Effective mass along ∇x from the ground state's density, in a face-centred cubic lattice with space group F4₁32

In the infinite continuum, H = −∇² + (∇²√ρ)/√ρ has ground state √ρ, where

ρ = 1 + 0.5 C₁ + 0.15 C₂
C₁ = cos x cos y cos z + sin x sin y sin z
C₂ = cos 4x cos 2y − cos 4x cos 2z + cyclic

For small k along ∇x the lowest band is φ|k|². Bound φ = m/m*, which is also a mean-field condensate's superfluid fraction at this density. “+ cyclic” adds the two images, under x → y → z → x, of all the terms before it in its sum.

Bounds are rounded outwards (lower ones down, upper ones up). Percentages come from the printed numbers.

For periodic u, the state √ρ exp(iκ(x + u)) has energy κ²J, where J = ⟨ρ|∇(x + u)|²⟩ is a mean over the cell. The best u is exact to order κ², so φ = min J. Subdividing the cell proves 0.36 ≤ ρ ≤ 1.64, so φ ≥ 0.36. By Cauchy–Schwarz, any conserved current also gives a lower bound. A uniform one gives φ ≥ 1/⟨1/ρ⟩ ≥ 0.89, and straight streamlines (Leggett) the mean of each line's harmonic mean, φ ≥ 0.90. At fixed x, ρ averages to 1, so no u(x) improves on φ ≤ 1.

Any u has a residual r = ∇·ρ∇(x + u), and correcting it would lower J by exactly ⟨r (−∇·ρ∇)⁻¹ r⟩. Replacing ρ there by its extremes puts the minimum between J − R/0.36 and J − R/1.64, where R = ⟨r (−∇²)⁻¹ r⟩. These 29 waves are needed, with −∇²f = tf:

wave | t | mean square
f₁ = cos x sin y sin z − sin x cos y cos z | 3 | 1/4
f₂ = sin 4x cos 2y − sin 4x cos 2z | 20 | 1/2
f₃ = sin 2x cos 4y − sin 2x cos 4z | 20 | 1/2
f₄ = sin 2x cos 2y + sin 2x cos 2z | 8 | 1/2
f₅ = cos x sin 3y sin z + sin x cos y cos 3z | 11 | 1/4
f₆ = sin x cos 3y cos z + cos x sin y sin 3z | 11 | 1/4
f₇ = cos 2x sin 2y sin 2z | 12 | 1/8
f₈ = cos 3x sin 3y sin z − sin 3x cos y cos 3z | 19 | 1/4
f₉ = sin 3x cos 3y cos z − cos 3x sin y sin 3z | 19 | 1/4
f₁₀ = sin 4x cos 2y cos 2z | 24 | 1/8
f₁₁ = sin 2x cos 4y cos 2z + sin 2x cos 2y cos 4z | 24 | 1/4
f₁₂ = cos x sin 5y sin z − sin x cos y cos 5z | 27 | 1/4
f₁₃ = sin x cos 5y cos z − cos x sin y sin 5z | 27 | 1/4
f₁₄ = sin 4x cos 4y + sin 4x cos 4z | 32 | 1/2
f₁₅ = cos 5x sin 3y sin z + sin 5x cos y cos 3z | 35 | 1/4
f₁₆ = sin 5x cos 3y cos z + cos 5x sin y sin 3z | 35 | 1/4
f₁₇ = cos 3x sin 5y sin z + sin 3x cos y cos 5z | 35 | 1/4
f₁₈ = sin 3x cos 5y cos z + cos 3x sin y sin 5z | 35 | 1/4
f₁₉ = cos x sin 5y sin 3z + sin x cos 3y cos 5z | 35 | 1/4
f₂₀ = sin x cos 5y cos 3z + cos x sin 3y sin 5z | 35 | 1/4
f₂₁ = sin 6x cos 2y + sin 6x cos 2z | 40 | 1/2
f₂₂ = sin 2x cos 6y + sin 2x cos 6z | 40 | 1/2
f₂₃ = sin 4x cos 4y cos 4z | 48 | 1/8
f₂₄ = sin 6x cos 4y cos 2z + sin 6x cos 2y cos 4z | 56 | 1/4
f₂₅ = sin 4x cos 6y cos 2z + sin 4x cos 2y cos 6z | 56 | 1/4
f₂₆ = sin 8x | 64 | 1/2
f₂₇ = sin 8x cos 2y cos 2z | 72 | 1/8
f₂₈ = sin 6x cos 6y + sin 6x cos 6z | 72 | 1/2
f₂₉ = sin 8x cos 4y + sin 8x cos 4z | 80 | 1/2

∇x·∇C₁ = f₁ and ∇x·∇C₂ = −4 f₂ + 2 f₃. So u = 0 has r = 0.5 f₁ − 0.6 f₂ + 0.3 f₃ and R = 0.5²×(1/4)/3 + 0.6²×(1/2)/20 + 0.3²×(1/2)/20 ≈ 0.03208, giving 0.910 ≤ φ ≤ 0.981. Next vary u in f₁ and f₂.

−∇·(C₁∇f₁) = −f₄ + (3/2) f₇
−∇·(C₂∇f₁) = −(3/2) f₅ + (3/2) f₆ + (1/2) f₈ + (1/2) f₉ − (5/2) f₁₂ − (5/2) f₁₃ + (9/4) f₁₅ − (9/4) f₁₆ − (9/4) f₁₇ + (9/4) f₁₈ + (9/4) f₁₉ − (9/4) f₂₀
−∇·(C₁∇f₂) = (9/2) f₈ + (9/2) f₉ − (13/2) f₁₅ + (13/2) f₁₆
−∇·(C₂∇f₂) = −f₄ + 12 f₁₀ + 6 f₁₁ − 8 f₁₄ − 5 f₂₁ − 5 f₂₂ − 24 f₂₃ + 14 f₂₄ + 14 f₂₅ + 16 f₂₆ − 36 f₂₇ − 9 f₂₈ + 10 f₂₉

With coefficients c₁ and c₂, J = 1 − 0.25 c₁ + 0.6 c₂ + 0.75 c₁² + 10 c₂². Near its minimum, u = 0.17 f₁ − 0.03 f₂ has J ≈ 0.97018 and
r = −0.01 f₁ + 0.3 f₃ + 0.0805 f₄ + 0.03825 f₅ − 0.03825 f₆ − 0.1275 f₇ + 0.05475 f₈ + 0.05475 f₉ + 0.054 f₁₀ + 0.027 f₁₁ + 0.06375 f₁₂ + 0.06375 f₁₃ − 0.036 f₁₄ − 0.154875 f₁₅ + 0.154875 f₁₆ + 0.057375 f₁₇ − 0.057375 f₁₈ − 0.057375 f₁₉ + 0.057375 f₂₀ − 0.0225 f₂₁ − 0.0225 f₂₂ − 0.108 f₂₃ + 0.063 f₂₄ + 0.063 f₂₅ + 0.072 f₂₆ − 0.162 f₂₇ − 0.0405 f₂₈ + 0.045 f₂₉.
Then R ≈ 0.00372 (its largest parts being 60% from f₃, 11% from f₄ and 4.6% from f₁₆), so 0.9598 ≤ φ ≤ 0.9680. The best u has the symmetry of ∇x·∇ρ, and all such waves up to a cutoff give:

symmetrized waves in u | J ≤ | φ ≥ | φ ≤ | width/(1 − φ) | time
13 with t ≤ 20 | 0.9672 | 0.9646 | 0.9666 | 5.9% | 1 ms
30 with t ≤ 36 | 0.96652 | 0.96555 | 0.96631 | 2.2% | 5 ms
68 with t ≤ 67 | 0.96629 | 0.96590 | 0.96621 | 0.92% | 2 ms
152 with t ≤ 108 | 0.966140 | 0.966102 | 0.966132 | 0.089% | 7 ms
338 with t ≤ 187 | 0.9661247 | 0.9661223 | 0.9661242 | 0.0056% | 16 ms

So 1.0350636 ≤ m*/m ≤ 1.0350657. Second order in ρ − 1 gives 1 − 0.03208, which is provably too high, by about 5.3% of 1 − φ.

Changing the modulation gives:

ρ | second order | certified φ
1 + 0.25 C₁ + 0.075 C₂ | 0.9920 | [0.9918, 0.9919]
1 + 0.15 C₂ | 0.9888 | [0.9883, 0.9884]
1 + 0.5 C₁ | 0.9792 | [0.9785, 0.9786]